Rydberg blockade on a truncated tetrahedron with capped hexagons, at detuning Δ = 6

Among 16 atoms, the blockaded pairs are the path 1–2–…–16, 1–3, 1–5, 1–6, 1–13, 2–10, 2–12, 2–13, 3–5, 3–10, 4–8, 4–9, 4–10, 5–7, 5–8, 6–13, 6–14, 7–14, 7–15, 8–15, 9–11, 9–15, 10–12, 11–15, 11–16, 12–16, 13–16, 14–16. No such pair may be doubly excited. In units of half the Rabi frequency, H = −Σ σˣᵢ − Δk on the allowed configurations, where k counts excited atoms and Δ = 6. Bound the lowest energy E₀.

Bounds, including those on Hψ/ψ, ⟨k⟩ and the cliques' levels, are rounded outwards (lower ones down, upper ones up) unless marked ≈. Widths come from the printed bounds.

Keeping the blockade only inside the cliques {1,2,13}, {3,4,10}, {5}, {6,7,14}, {8,9,15}, {11,12,16} enlarges the space, which can only lower the energy. Each clique is then a superatom whose drive grows as √size, with lowest level −(6 + √(36 + 4×3))/2 > −6.465 and −(6 + √(36 + 4×1))/2 > −6.163, so E₀ ≥ −5×6.465 − 6.163 = −38.488.

Off-diagonal elements are ≤ 0, so E₀ ≥ min Hψ/ψ for any ψ > 0 (Barta). The N(k) configurations with k excitations leave at most F(k) atoms free to be excited. Take ψ = 1.65ᵏ. Then Hψ/ψ (last column) is lowest for an excited set that leaves the most free:
k | N | such a set | its free atoms | F | −k/1.65 − 6k − 1.65F ≥
0 | 1 | {} | {1…16} | 16 | −26.4
1 | 16 | {1} | {4,7…12,14,15,16} | 10 | −23.11
2 | 78 | {1,4} | {7,11,12,14,15,16} | 6 | −23.12
3 | 124 | {1,4,7} | {11,12,16} | 3 | −24.77
4 | 47 | {1,4,7,11} | {} | 0 | −26.43
So this ψ gives E₀ ≥ −26.43. From above, ψ = 3.8ᵏ weights the rows by N×14.44ᵏ, mostly k = 3 (15.3%) and k = 4 (84.0%). The unrounded weights give ⟨k⟩ ≥ 3.8329, so E₀ ≤ −(6 + 2/3.8)⟨k⟩ ≤ −25.01.

Now let ψ be any function of k. Barta gives E₀ ≥ −25.86 if every ratio r(k) = ψ(k+1)/ψ(k) has F(k)r(k) ≤ 25.86 − 6k − k/r(k−1). Rounding each down:
  r(0) = 25.86/16 → 1.616
  r(1) = (25.86 − 6 − 1/1.616)/10 → 1.924
  r(2) = (25.86 − 12 − 2/1.924)/6 → 2.136
  r(3) = (25.86 − 18 − 3/2.136)/3 → 2.151
and finally 25.86 − 24 − 4/2.151 ≈ 0.00040 ≥ 0. This is a tridiagonal eigenproblem with squared off-diagonals (k+1)F(k) = 16, 20, 18, 12. Rayleigh's upper bound replaces F(k) by its mean (k+1)N(k+1)/N(k), giving 16, 2²×78/16 ≈ 19.5, 3²×124/78 ≈ 14.3, 4²×47/124 ≈ 6.06.

Barta's and Rayleigh's bounds, each optimized separately, with parameters counted after symmetry and widths relative to the 1.3507 that driving provably gains below −24:
  ψ(k), from the two tridiagonal eigenvalues (4 parameters): [−25.8591, −25.0378], 61%
  a factor per excited atom (2 parameters): [−26.4223, −25.1694], 93%
  × a function of k (5 parameters): [−25.8591, −25.1829], 50%
  × a factor per free atom (7 parameters): [−25.4377, −25.3426], 7.0%
  × second-neighbour pair factors (10 parameters): [−25.4260, −25.3442], 6.1%
  eigenvector (all 266 configurations): [−25.3508, −25.3507]

With 10 parameters, the ψ found by minimizing ⟨H⟩ has min Hψ/ψ ≈ −87.07, while Barta's best ψ has ⟨H⟩ ≈ −25.32.

Eigenvectors also give E₀ ≥ −24.4052 at Δ = 5.75 and −26.3004 at 6.25. By concavity in Δ, the ground state's ⟨k⟩ lies between 4(25.3507 − 24.4052) = 3.782 and 4(26.3004 − 25.3507) = 3.7988. So a measurement finds one of the 47 maximum independent sets with probability ≥ ⟨k⟩ − 3 ≥ 0.782 (numerically 0.81).